Weighted clusters for the transverse-field Ising ferromagnet on a modulated square-octagon lattice, J = (−1, −0.4, −1, −0.5), h = 2

Spins 1/2 with Pauli matrices X, Y, Z sit on an infinite square-octagon lattice with a periodic pattern of couplings. Its 2D cell has eight sites (A1, A2, B1, B2, C1, C2, D1, D2), and C2(−1,−1) is C2 shifted by (−1,−1) cells. Each cell's twelve bonds form four classes of equivalent bonds:
class 1, J₁ = −1: A1–B1, A1–B2, A2–B1, A2–B2 (making squares)
class 2, J₂ = −0.4: A1–C2(−1,−1), A2–C1 (making dimers)
class 3, J₃ = −1: C1–D1, C1–D2, C2–D1, C2–D2 (making squares)
class 4, J₄ = −0.5: B1–D2(0,−1), B2–D1(−1,0) (making dimers)
At these couplings classes 1 and 3 are also equivalent to each other, but only symmetries that keep each class are used.
H = Σ J ZᵢZⱼ − h Σ Xᵢ counts each bond once, with h = 2. Bound the ground-state energy per site, e.

Bounds are rounded outwards (lower ones down, upper ones up). Gaps and percentages come from the printed numbers.

Let z₁, z₂, z₃, z₄ be the means of ⟨ZZ⟩ over each class and x(A), x(B), x(C), x(D) those of ⟨X⟩ over each letter's sites. Then e = −0.5 z₁ − 0.1 z₂ − 0.5 z₃ − 0.125 z₄ − 0.5 x(A) − 0.5 x(B) − 0.5 x(C) − 0.5 x(D). A site's X term anticommutes with its half of its bonds, of norm 1.2 at an A site, 1.25 at a B site, 1.2 at a C site and 1.25 at a D site. Their squares add, so e ≥ −(1/4)√(2² + 1.2²) − (1/4)√(2² + 1.25²) − (1/4)√(2² + 1.2²) − (1/4)√(2² + 1.25²) ≥ −2.3455.

Any state bounds e from above. These repeat a unit along the given cell vectors, perhaps with commuting or disjoint gates on top, so that interval arithmetic can evaluate them on the infinite lattice.
optimized unit | repeated by | e ≤
eight unentangled spins | (1,0) (0,1) | −2.0414
eight spins with 12 commuting gates exp(−iθSᶻSᶻ), one a bond, in local axes | (1,0) (0,1) | −2.1288
one 16-site cluster | (1,1) (1,−1) | −2.1434
one 16-site cluster joined by three 4-site gates | (1,1) (1,−1) | −2.1495

For Anderson's cluster bound, spread one cell's total couplings, −4 for z₁, −0.8 for z₂, −4 for z₃, −1 for z₄, −4 for x(A), −4 for x(B), −4 for x(C) and −4 for x(D), over the matching terms in a cluster, to make an operator W. Averaged over its symmetry copies, ⟨W⟩ = 8e in the ground state, so e ≥ λ/8 for its lowest eigenvalue λ. The weights can be tuned, and other terms added with weights that cancel over equivalent places, since neither changes that average. These are four of 34 clusters tried with tuned weights, each the best trade-off of bound and simplicity in its size range, except III, picked as a weaker contrast:
I, B1 with its three neighbours and four further sites: B1, D2(0,−1), A1, A2, C1(0,−1), C2(0,−1), C1, C2(−1,−1)
II, B1 with its three neighbours and six further sites: B1, D2(0,−1), A1, A2, B2, C1(0,−1), C2(0,−1), D1(0,−1), C1, C2(−1,−1)
III, an octagon with two of its eight neighbours: A1, B1, D2(0,−1), C1(0,−1), A2(0,−1), B2(0,−1), D1(−1,−1), C2(−1,−1), A2, A1(0,−1)
IV, D1 with its three neighbours and seven further sites: D1, B2(1,0), C1, C2, D2, A1(1,0), A2(1,0), B1(1,0), B1(0,1), A2, A1(1,1)

The table has certified lower bounds on e, with the number of free weights in brackets. The gap is from a row's best bound to the best trial state's energy, relative to that energy's magnitude, 2.1495.
cluster | sites | bonds by class | equal weights | tuned weights | added pair terms | added three-site terms | gap | seconds
I | 8 | 2+2+2+1 | −2.2130 | −2.1939 (1) | none free | none free | 2.1% | 0.2
II | 10 | 4+2+4+1 | −2.1928 | −2.1628 (5) | −2.1613 (12) | −2.1613 (47) | 0.55% | 1
III | 10 | 4+2+2+2 | −2.2215 | −2.2197 (2) | −2.2195 (7) | −2.2195 (18) | 3.3% | 0.7
IV | 11 | 4+2+4+2 | −2.2161 | −2.1618 (7) | −2.1608 (25) | not run | 0.53% | 2
On IV, tuned weights close 82% of the gap from −2.2161 and added pair terms 1.5%. The 8 sites of I beat the 10 of III by 0.0256.

Number the sites of II from 1 to 10. Each row's terms share its weight evenly.
for | terms | equal weight | mean in a ground state of that W | tuned weight
z₁ | 1–3, 1–4 | −2 | 0.315 | −2.7
z₁ | 3–5, 4–5 | −2 | 0.302 | −1.3
z₂ | 3–10, 4–9 | −0.8 | 0.153 | −0.8
z₃ | 2–6, 2–7 | −2 | 0.455 | −3
z₃ | 6–8, 7–8 | −2 | 0.436 | −1
z₄ | 1–2 | −1 | 0.321 | −1
x(A) | 3, 4 | −4 | 0.904 | −4
x(B) | 1 | −2 | 0.867 | −3.1
x(B) | 5 | −2 | 0.916 | −0.9
x(C) | 6, 7 | −2 | 0.807 | −3.8
x(C) | 9, 10 | −2 | 0.987 | −0.2
x(D) | 2 | −2 | 0.807 | −3.8
x(D) | 8 | −2 | 0.850 | −0.2
Equal weights let x(C) be 0.807 on site 6 but 0.987 on the equivalent site 9. Tuning gives these two terms the weights −1.9 and −0.10, and both means become 0.911 in a mixture of the tuned W's lowest states. With these rounded weights, interval Cholesky factorization proves W ≥ −17.3023, so e ≥ −2.1628.

That optimum still tells apart operators that the lattice makes equivalent. Added terms equalize the set below, the best of up to four tried, using one of the seven further free weights.
added terms | mean beforehand | weight
Z₁Z₉, Z₁Z₁₀ | 0.174 | −0.27
Z₅Z₉, Z₅Z₁₀ | 0.237 | 0.27
The 13 earlier weights are now −3.1, −0.9, −0.8, −2.95, −1.05, −1, −4, −4, 0, −3.85, −0.15, −3.66, −0.34. With this rounding, W ≥ −17.2901, so e ≥ −2.1613, a gain of 0.0015.

The best lower bound is the table's entry for IV with added pair terms, whose certificate isn't printed. So −2.1608 ≤ e ≤ −2.1495, which is 0.1081 to 0.1194 below the unentangled state's −2.0414. Quantum Monte Carlo on 800 sites at temperature 1/10 gives an uncertified −2.1518 ± 0.0006.
uncertified mean | optimum of cluster IV | best trial state | difference × coefficient in e
z₁ | 0.3080 | 0.2934 | 0.0073
z₂ | 0.2765 | 0.1065 | 0.0170
z₃ | 0.3210 | 0.2942 | 0.0134
z₄ | 0.1696 | 0.1342 | 0.0044
x(A) | 0.9132 | 0.9157 | −0.0013
x(B) | 0.9036 | 0.9130 | −0.0047
x(C) | 0.8843 | 0.9153 | −0.0155
x(D) | 0.8936 | 0.9126 | −0.0095
The last column adds up to 0.0111, which differs from cluster IV's gap of 0.0113 owing to rounding.

Retuning cluster IV, without added terms, at other values of h gives these bounds, beside some of its uncertified means:
h | e ≥ | x(A) | x(B) | x(C) | x(D)
0.5 | −1.2765 | 0.21 | 0.20 | 0.21 | 0.20
1 | −1.4366 | 0.46 | 0.44 | 0.44 | 0.43
1.5 | −1.7398 | 0.79 | 0.77 | 0.75 | 0.75
2.5 | −2.6235 | 0.95 | 0.94 | 0.93 | 0.94
3 | −3.1004 | 0.97 | 0.96 | 0.96 | 0.96
4 | −4.0736 | 0.98 | 0.98 | 0.98 | 0.98
Used as a trial state at another h, the original ground state has energy e + (−0.25 x(A) − 0.25 x(B) − 0.25 x(C) − 0.25 x(D))(h − 2), which can't be below that row's bound. Since e ≤ −2.1495, h = 2.5 gives 0.25 x(A) + 0.25 x(B) + 0.25 x(C) + 0.25 x(D) ≤ (−2.6235 + 2.1495)/(−0.5) ≤ 0.948 and h = 1.5 gives 0.25 x(A) + 0.25 x(B) + 0.25 x(C) + 0.25 x(D) ≥ (−1.7398 + 2.1495)/0.5 ≥ 0.819.